A two-dimensional donor near a hard hyperbolic hollow

Let r₁ and r₂ be the distances from z = −0.5 and z = 0.5 on the axis. An electron is kept to r₁ − r₂ > 0.5, with ψ = 0 on the boundary and H = −½∇² − 1/r₂, in effective atomic units. Enclose E, the lowest level that is even in y, in the continuum (y, z) plane.

Bounds are rounded outwards (lower ones down, upper ones up), as are the least and greatest ratios before they are added. Gaps come from the printed numbers.

Removing the wall gives E ≥ −2.

With ξ, η = (r₁ ± r₂) and ψ = f(ξ)g(η), 2r₁r₂(H − ε)ψ/ψ = α(ξ) + β(η), where
  αf = (1 − ξ²)f″ − ξf′ − (½εξ² + ξ)f,
  βg = (η² − 1)g″ + ηg′ + (½εη² − η)g.
For positive f and g that vanish at the wall, min α + min β ≥ 0 proves E ≥ ε, and max α + max β ≤ 0 proves E ≤ ε, since (H − ε)ψ/ψ then has one sign (Barta). Write ε = −p²/0.5. Put t = (ξ − 1)/(ξ + 1) in f and η = 1 − ½t in g, with derivatives in t from now on. The form f = e^(−pξ)(ξ + 1)^σ u(t), with σ = 0.5/p − 0.5, keeps α bounded. When a quotient's numerator and denominator are expanded in t^j(1 − t)^(n − j), it is a weighted mean of the ratios of their coefficients.

At p = 0.336:
  882αu = −(882t − 1764t² + 882t³)u″ − (441 − 1206.408t − 420t²)u′ − (921.823728 + 425.375t)u,
  u = 3 + t,
  α = (−3206.471184 − 991.540728t − 5.375t²)/[882(3 + t)],
  with ratios −3206.471184/2646 ≈ −1.2118, −7404.483096/6174 ≈ −1.1993, −4203.386912/3528 ≈ −1.1914.
  βg = −(4t − t²)g″ − (2 − t)g′ − (1.112896 − 0.612896t + 0.028224t²)g, and a finite β needs g″(1) = −(1/3)g′(1),
  g = (1 − t)(85 − 14t + t²) = 85 − 99t + 15t² − t³,
  β = (103.40384 − 13.323296t − 3.09248t² + 1.008032t³ − 0.028224t⁴)/(85 − 14t + t²),
  with ratios 103.40384/85 ≈ 1.2165, 400.292064/326 ≈ 1.2279, 577.360672/469 ≈ 1.2310, 368.468544/300 ≈ 1.2282, 87.967872/72 ≈ 1.2218.
Since −1.212 + 1.216 > 0, E ≥ −0.22580.

At p = 0.331:
  109561αu = −(109561t − 219122t² + 109561t³)u″ − (54780.5 − 142741.764t − 57097.5t²)u′ − (116652.446279 + 56530.5t)u,
  u = 3 + t,
  α = (−404737.838837 − 143502.182279t + 567t²)/[109561(3 + t)],
  with ratios −404737.838837/328683 ≈ −1.2314, −952977.859953/766927 ≈ −1.2426, −547673.021116/438244 ≈ −1.2497.
  βg = −(4t − t²)g″ − (2 − t)g′ − (1.109561 − 0.609561t + 0.02739025t²)g,
  g = (1 − t)(71 − 12t + t²) = 71 − 83t + 13t² − t³,
  β = (87.221169 − 16.406437t − 1.36900075t² + 0.938244t³ − 0.02739025t⁴)/(71 − 12t + t²),
  with ratios 87.221169/71 ≈ 1.2285, 332.478239/272 ≈ 1.2223, 472.73870225/391 ≈ 1.2091, 297.8656075/250 ≈ 1.1915, 70.356585/60 ≈ 1.1726.
Since −1.231 + 1.229 < 0, E ≤ −0.21912.

Polynomials fitted to flatten α and β do better, and are checked exactly. Numerical solutions guide the fits and each ε. The ranges are taken at ε ≈ E, and gaps are relative to the free level's binding 2.
degree | range of α | range of β | lower | upper | relative gap | seconds
2 | 1.6e-15 | 0.30 | −0.235 | −0.173 | 0.031 | 0.1
3 | 1.3e-15 | 0.0093 | −0.2232 | −0.2212 | 0.0010 | 0.08
4 | 1.2e-15 | 1.5e-4 | −0.222238 | −0.222206 | 1.6e-5 | 0.08
6 | 1.3e-15 | 1.8e-8 | −0.2222222242 | −0.2222222203 | 2.0e-9 | 0.08
α and β approach the separation constants −1.222 and 1.222 (uncertified).

Scaling the wall and both foci together:
nucleus's z | lower | upper
0.35 | −0.1681 | −0.1680
0.45 | −0.1979 | −0.1978
0.5 | −0.2223 | −0.2222
0.7 | −0.4599 | −0.4598